Nucleation of superconductivity in a film in a reversing magnetic field

The linearized Ginzburg–Landau operator H = −∂²/∂x² + (−i∂/∂y − A(x))² + V(x) acts in the continuum strip, with ∂ψ/∂x = ½ψ at x = 0 and ∂ψ/∂x = 0 at x = 3. The field B = A′ is 2 for 0 < x < 1 and −2 for 1 < x < 3, and A(0) = 0. V is −0.5 for 0 < x < 1, and otherwise 0. Enclose E, the bottom of the spectrum.

Bounds are rounded outwards (lower ones down, upper ones up), and the least values of G and the parabolas' minima are rounded down. Gaps come from the printed numbers.

Here A = 2x and −2x + 4 in turn. For ψ = e^(iky)f(x), the potential for f is (A − k)² + V, with lowest level E(k).

From above, take f = 15 + 4x − 4x² on 0 < x < 2.5, and 0 elsewhere.
x | ∫f² | ∫f′² | ∫Af² | ∫A²f²
0 to 1 | 3683/15 | 16/3 | 3683/15 | 34084/105
1 to 2.5 | 1503/10 | 168 | 3393/20 | 17487/70
The best k is ⟨A⟩ ≈ 1.0489, with energy 0.4379 + 1.4512 − 1.1002 − 0.0259 (the last from V and the boundary), so E ≤ 0.763.

At k = 1, for any continuous F, expanding ∫(f′ + Ff)² ≥ 0 bounds E(k) by the least of G = F′ − F² + (A − 1)² + V.
x | F | G | least
0 to 0.25 | −0.5 + 0.76x | 1.01 − 3.24x + 3.4224x² | 0.413
0.25 to 0.5 | −0.54 + 0.92x | 1.1284 − 3.0064x + 3.1536x² | 0.411
0.5 to 0.75 | −0.54 + 0.92x | 1.1284 − 3.0064x + 3.1536x² | 0.413
0.75 to 1 | −0.36 + 0.68x | 1.0504 − 3.5104x + 3.5376x² | 0.407
1 to 1.25 | 0.32x | 9.32 − 12x + 3.8976x² | 0.410
1.25 to 1.5 | −0.55 + 0.76x | 9.4575 − 11.164x + 3.4224x² | 0.411
1.5 to 1.75 | −0.67 + 0.84x | 9.3911 − 10.8744x + 3.2944x² | 0.417
1.75 to 2 | −0.6 + 0.8x | 9.44 − 11.04x + 3.36x² | 0.410
2 to 2.25 | 0.2 + 0.4x | 9.36 − 12.16x + 3.84x² | 0.400
2.25 to 2.5 | 2.54 − 0.64x | 1.9084 − 8.7488x + 3.5904x² | 0.400
2.5 to 2.75 | 7.74 − 2.72x | −53.6276 + 30.1056x − 3.3984x² | 0.396
2.75 to 3 | 16.1 − 5.76x | −255.97 + 173.472x − 29.1776x² | 0.422
The boundary terms have the right sign, as F(0) = −0.5 ≥ −0.5 and F(3) = −1.18 ≤ 0, so E(1) ≥ 0.396, against an uncertified estimate of 0.644.

A ranges from −2 to 2, and beyond those k the potential only rises. In between, E(k) − k² is a minimum of functions linear in k, so it's concave and lies above its chords. Fine step potentials bound E(k) at each node:
k | E(k) ≥ | parabola below E back to the last node (rounded) | its minimum
−2 | 1.999 | – | –
−0.8 | 1.173 | k² + 2.1117k + 2.2223 | 1.107 at −1.06
0 | 1.222 | k² + 0.8613k + 1.2220 | 1.036 at −0.43
0.7 | 0.724 | k² − 1.4114k + 1.2220 | 0.724 at 0.7
0.9 | 0.655 | k² − 1.9450k + 1.5955 | 0.655 at 0.9
1.1 | 0.647 | k² − 2.0400k + 1.6810 | 0.640 at 1.02
2 | 1.425 | k² − 2.2356k + 1.8961 | 0.646 at 1.12
The weakest stretch, 0.9 to 1.1, gives E ≥ 0.640.

Finite elements at k = 1.028 give E ≤ 0.64348. Adding nodes where the bound is weakest, with each E(k) bounded to five places:
nodes | weakest k | lower | gap/max abs(B) | seconds
2 | 0.07 | −2.3 | 1.5 | 0.06
4 | −0.81 | 0.573 | 0.035 | 0.1
7 | 1.02 | 0.6412 | 0.0011 | 0.2
9 | 1.03 | 0.64331 | 8.5e-5 | 0.2
With 9 nodes, the parabolas stay above the unrounded upper bound outside [0.9, 1.1], so any minimizing k lies there.

At k = 1.028, ⟨x⟩ ≈ 0.87, ⟨(A − k)²⟩ ≈ 0.399 and E″ ≈ 1.6, and the regions hold 0.6247 and 0.3753 of the state (uncertified).